Sturmian bounds for H₇⁶⁺ as a piece of the face-centred cubic lattice

Nuclei 1–7, each of charge 1, are fixed at (0,0,1), (0,1,0), (0,1,2), (0,2,1), (1,0,2), (1,2,2) and (2,1,2), in units of 2.5/√2. An electron in ℝ³, at distances r₁, …, r₇ from them, has H = −½Δ − 1/r₁ − … − 1/r₇ in atomic units. We enclose its ground energy E.

Bounds are rounded outwards (lower ones down, upper ones up), and the ratios Mv/v up for E's lower bound and down for its upper one. Gaps and percentages of −E come from the printed bounds.

The point group C₂v makes the sites within {1,4,5,6} and {2,7} equivalent. The table gives the distances Rᵢⱼ, the potential of the other charges Zⱼ, and ⟨H⟩ (rounded up) in each nucleus's own 1s orbital. Distances, overlaps and matrices are shown rounded, but used unrounded.
site | to 1 | to 2 | to 3 | to 4 | to 5 | to 6 | to 7 | Σ Zⱼ/Rᵢⱼ | 1s energy
1 | 0 | 2.5 | 2.5 | 3.54 | 2.5 | 4.33 | 4.33 | 1.94 | −2.41
2 | 2.5 | 0 | 3.54 | 2.5 | 4.33 | 4.33 | 5 | 1.74 | −2.22
3 | 2.5 | 3.54 | 0 | 2.5 | 2.5 | 2.5 | 3.54 | 2.17 | −2.62
Site 3 gives E ≤ −2.62, and merging all 7 units of charge gives E ≥ −24.5.

In the inner product of −½Δ + k²/2, k/rᵢ = Σₙ Pᵢₙ/n, where Pᵢₙ projects on the n² Sturmians of shell n about site i (hydrogen orbitals, all with exponent k). So H ≥ −k²/2 exactly when K = Σ ZᵢPᵢₙ/n is at most k (Birman–Schwinger). Past shell N, replacing 1/n by 1/(N+1) raises K and gives a lower bound on E, while replacing it by 0 gives an upper bound. As Σₙ Pᵢₙ = 1, either leaves a finite matrix.

For N = 1, K ≤ 3.5 + ½Σ ZᵢPᵢ₁, and that sum's nonzero eigenvalues are those of Mᵢⱼ = S(Rᵢⱼ)Zⱼ, with the overlap S(R) = (1+kR)e^(−kR). For a positive v, the top one lies between the least and greatest (Mv)ᵢ/vᵢ (Collatz–Wielandt). At k = 4.1, S(2.5) = 0.00040 and the rest are under 0.0005. With v = 1 the greatest ratio is 1.002. So K ≤ 3.5 + 1.002/2 ≤ 4.1, and E ≥ −8.405.
For the upper bound, K ≥ Σ ZᵢPᵢ₁. At k = 1.42, S(2.5) = 0.131, S(3.54) = 0.040, S(4.33) = 0.015 and S(5) = 0.0067. Here are M, with its columns summed over equivalent sites, and a v:
M | 1,4,5,6 | 2,7 | 3 | v | Mv/v
1 | 1.186 | 0.146 | 0.131 | 3 | 1.457
2 | 0.292 | 1.007 | 0.040 | 2 | 1.524
3 | 0.523 | 0.079 | 1 | 4 | 1.431
So K reaches 1.431 ≥ 1.42, and E ≤ −1.0082.

More shells, with k tuned, give these bounds in interval arithmetic. Only functions invariant under C₂v are needed, as the ground state is positive.
N | functions | tail 7/(N+1) | lower | upper | gap/(−E) | time
1 | 3 | 7/2 | −8.01 | −1.03 | 244% | 20 ms
2 | 12 | 7/3 | −4.54 | −1.54 | 105% | 20 ms
3 | 31 | 7/4 | −3.32 | −2.08 | 43% | 10 ms
4 | 63 | 7/5 | −2.99 | −2.50 | 17% | 20 ms
6 | 181 | 1 | −2.887 | −2.822 | 2.3% | 50 ms
8 | 394 | 7/9 | −2.873 | −2.849 | 0.84% | 0.1 s
12 | 1217 | 7/13 | −2.8667 | −2.8600 | 0.23% | 1.6 s
14 | 1883 | 7/15 | −2.8658 | −2.8616 | 0.15% | 3.9 s
From N = 8 to 14 the gap falls like N^−3.1. The upper bound passes site 3's −2.62 by N = 6. An uncertified Ritz calculation in 337 Gaussians gives −2.8642.

A cut only misprices the weight beyond it. Here, uncertified, are the N = 14 trial state's weights ⟨Pᵢₙ⟩ in percent, the Gaussians' ⟨1/rᵢ⟩ = −∂E/∂Zᵢ, and the same derivative of the N = 2 lower bound.
site | n=1 | 2 | 3 | 4 | 5 | 6 | 7 | n>7 | ⟨1/rᵢ⟩ | at N=2
1 | 6.8 | 14.1 | 25.2 | 28.8 | 16.5 | 4.5 | 1.4 | 2.7 | 0.474 | 1.27
2 | 1.6 | 5.0 | 14.3 | 26.6 | 28.1 | 15.8 | 4.3 | 4.3 | 0.345 | 1.11
3 | 26.3 | 31.1 | 25.2 | 12.4 | 2.9 | 0.7 | 0.4 | 1.0 | 0.759 | 1.52
So ⟨−½Δ⟩ ≈ −2.864 + 4×0.474 + 2×0.345 + 0.759 ≈ 0.48. Cutting only some sites from 8 shells to 2 drops the lower bound from −2.873 to −3.473 for {1,4,5,6} (21% of −E), −3.250 for {2,7} (13%) and −2.910 for {3} (1.3%).

Taking one nucleus away, with the others fixed, releases its repulsion less the rise in E:
removed | N | new E | repulsion lost | net energy released
1 | 7 | [−2.491, −2.458] | [1.9447, 1.9448] | [1.536, 1.575]
2 | 9 | [−2.557, −2.542] | [1.7447, 1.7448] | [1.420, 1.441]
3 | 12 | [−2.3103, −2.3025] | [2.1656, 2.1657] | [1.602, 1.615]
Losing nucleus 3 provably releases most among these.